The order of the low levels of B₂⁸⁺ at R = 1 bohr

Two electrons move in the continuum around fixed nuclei: B(1) and B(2) are a distance R apart, where R = 1. In atomic units Ĥ = h₁ + h₂ + 1/r₁₂, with h = −∇²/2 − 5/r_B(1) − 5/r_B(2). Energies omit the nuclear repulsion, 25/1 = 25. The point group is D∞h, of whose rotations about the z axis only multiples of 45° are used to sort the states. Levels are numbered 1¹Σg⁺, 2¹Σg⁺, … in each sector. How much of their order can be proved?

Bounds are rounded outwards (lower ones down, upper ones up). Gaps come from the printed numbers.

The states of h below −2.65 are counted by the eigenvalues above 1 of its Birman–Schwinger kernel. Expanding that in 1300 Sturmians, with a bound on the rest, shows that eigenvalue number 28 is at most 0.969, so there are only 27: 5×σg + 4×σu + 3×πu + 2×πg + 2×δg + δu + φu. Gaussian orbitals |i⟩ approximate those, and πu + 2×σg + 2×σu + πg more allow for correlation. Bounds on their residuals prove h ≥ Σ eᵢ|i⟩⟨i| − 2.65(1 − P), where P projects on all 35. These are the main ones used below, with their radius about the centre of charge and their e:

orbital | √⟨r²⟩ | e
1σg | 0.563 | −18.116
1σu | 0.604 | −16.939
1πu | 0.870 | −8.035
2σg | 0.775 | −7.652
3σg | 1.2 | −6.639
2σu | 1.4 | −5.903
1πg | 1.1 | −5.753

Without repulsion a configuration has its bare energy, the sum of its e. A state with an electron outside P is only known to lie above −18.116 − 2.65 = −20.766, a ceiling on every bound from these orbitals. Bazley's projection restores part of the repulsion: by Cauchy–Schwarz, 1/r₁₂ is at least the operator that is (Q r₁₂ Q)⁻¹ on a set Q of configurations and 0 elsewhere, so that replacement lowers every level. Here Q holds all 1225 products, and the true Ĥ in the same space gives upper bounds (22 s). Each gap is relative to the level's distance below the one-electron ion at −18.110.

level | leading configuration (uncertified) | its bare energy | lower | upper | gap
1¹Σg⁺ | (1σg)² 88% | −18.116 − 18.116 = −36.232 | −34.619 | −34.554 | 0.40%
1³Σu⁺ | 1σg 1σu over 99% | −18.116 − 16.939 = −35.055 | −34.019 | −33.999 | 0.13%
1¹Σu⁺ | 1σg 1σu 99% | −18.116 − 16.939 = −35.055 | −32.351 | −32.042 | 2.2%
2¹Σg⁺ | (1σu)² 87% | −16.939 − 16.939 = −33.878 | −31.722 | −31.456 | 2.0%
1³Πu | 1σg 1πu 99% | −18.116 − 8.035 = −26.151 | −25.044 | −25.012 | 0.46%
1¹Πu | 1σg 1πu 98% | −18.116 − 8.035 = −26.151 | −24.924 | −24.854 | 1.0%
1³Σg⁺ | 1σg 2σg 98% | −18.116 − 7.652 = −25.768 | −24.521 | −24.476 | 0.71%
3¹Σg⁺ | 1σg 2σg 94% | −18.116 − 7.652 = −25.768 | −24.296 | −24.146 | 2.5%
1³Πg | 1σu 1πu 95% | −16.939 − 8.035 = −24.974 | −23.880 | −23.848 | 0.56%
2³Σg⁺ | 1σg 3σg 97% | −18.116 − 6.639 = −24.755 | −23.879 | −23.859 | 0.35%
1¹Πg | 1σu 1πu 90% | −16.939 − 8.035 = −24.974 | −23.866 | −23.826 | 0.70%
4¹Σg⁺ | 1σg 3σg 93% | −18.116 − 6.639 = −24.755 | −23.794 | −23.745 | 0.87%
2³Σu⁺ | 1σu 2σg 94% | −16.939 − 7.652 = −24.591 | −23.391 | −23.345 | 0.88%
2¹Σu⁺ | 1σg 2σu 79% | −18.116 − 5.903 = −24.019 | −23.234 | −23.205 | 0.57%
3³Σu⁺ | 1σg 2σu 84% | −18.116 − 5.903 = −24.019 | −23.233 | −23.213 | 0.39%
3¹Σu⁺ | 1σu 2σg 96% | −16.939 − 7.652 = −24.591 | −23.135 | −22.997 | 2.8%
2³Πg | 1σg 1πg 94% | −18.116 − 5.753 = −23.869 | −22.872 | −22.816 | 1.2%
2¹Πg | 1σg 1πg 89% | −18.116 − 5.753 = −23.869 | −22.788 | −22.682 | 2.3%
4³Σu⁺ | 1σu 3σg 87% | −16.939 − 6.639 = −23.578 | −22.593 | −22.561 | 0.72%
4¹Σu⁺ | 1σu 3σg 77% | −16.939 − 6.639 = −23.578 | −22.491 | −22.408 | 1.9%

The same calculation puts every other level at −22.000 or above, so exactly 8·1 + 3·2 + 6·3 + 3·6 = 50 states lie lower, counting each level's spin and spatial degeneracy. The proved order is 1¹Σg⁺ < 1³Σu⁺ < 1¹Σu⁺ < 2¹Σg⁺ < 1³Πu < 1¹Πu < 1³Σg⁺ < 3¹Σg⁺ < {1³Πg, 2³Σg⁺, 1¹Πg} < 4¹Σg⁺ < 2³Σu⁺ < {2¹Σu⁺, 3³Σu⁺} < 3¹Σu⁺ < 2³Πg < 2¹Πg < 4³Σu⁺ < 4¹Σu⁺, with overlapping enclosures in braces. Repulsion puts 3³Σu⁺ below 3¹Σu⁺, although 1σg 2σu starts 0.572 above 1σu 2σg.

Separate Temple–Lehmann bounds with correlated Gaussians narrow 1¹Σg⁺ to [−34.5575719, −34.5574745], 1³Σu⁺ to [−34.0004551, −34.0004441] and 1¹Σu⁺ to [−32.0582807, −32.0582432].

Where one configuration makes up at least half of both a triplet and a singlet of the same symmetry, the best of these enclosures test Hund's rule. The means are those of the pure configuration in each spin:

configuration | levels | ⟨r₁₂⟩ | ⟨1/r₁₂⟩ | singlet − triplet | lower level
1σg 1σu | 1³Σu⁺, 1¹Σu⁺ | 1.03, 0.435 | 1.05, 3.14 | [1.9421634, 1.9422119] | triplet
1σg 1πu | 1³Πu, 1¹Πu | 1.00, 0.926 | 1.17, 1.37 | [0.088, 0.190] | triplet
1σg 2σg | 1³Σg⁺, 3¹Σg⁺ | 0.893, 0.853 | 1.32, 1.70 | [0.180, 0.375] | triplet
1σu 1πu | 1³Πg, 1¹Πg | 0.993, 0.980 | 1.18, 1.29 | [−0.018, 0.054] | undecided
1σg 3σg | 2³Σg⁺, 4¹Σg⁺ | 1.27, 1.25 | 0.931, 1.08 | [0.065, 0.134] | triplet
1σu 2σg | 2³Σu⁺, 3¹Σu⁺ | 0.954, 0.837 | 1.28, 1.68 | [0.210, 0.394] | triplet
1σg 2σu | 3³Σu⁺, 2¹Σu⁺ | 1.37, 1.36 | 0.887, 1.01 | [−0.021, 0.028] | undecided
1σg 1πg | 2³Πg, 2¹Πg | 1.17, 1.15 | 1.04, 1.15 | [0.028, 0.190] | triplet
1σu 3σg | 4³Σu⁺, 4¹Σu⁺ | 1.28, 1.26 | 0.953, 1.05 | [0.070, 0.185] | triplet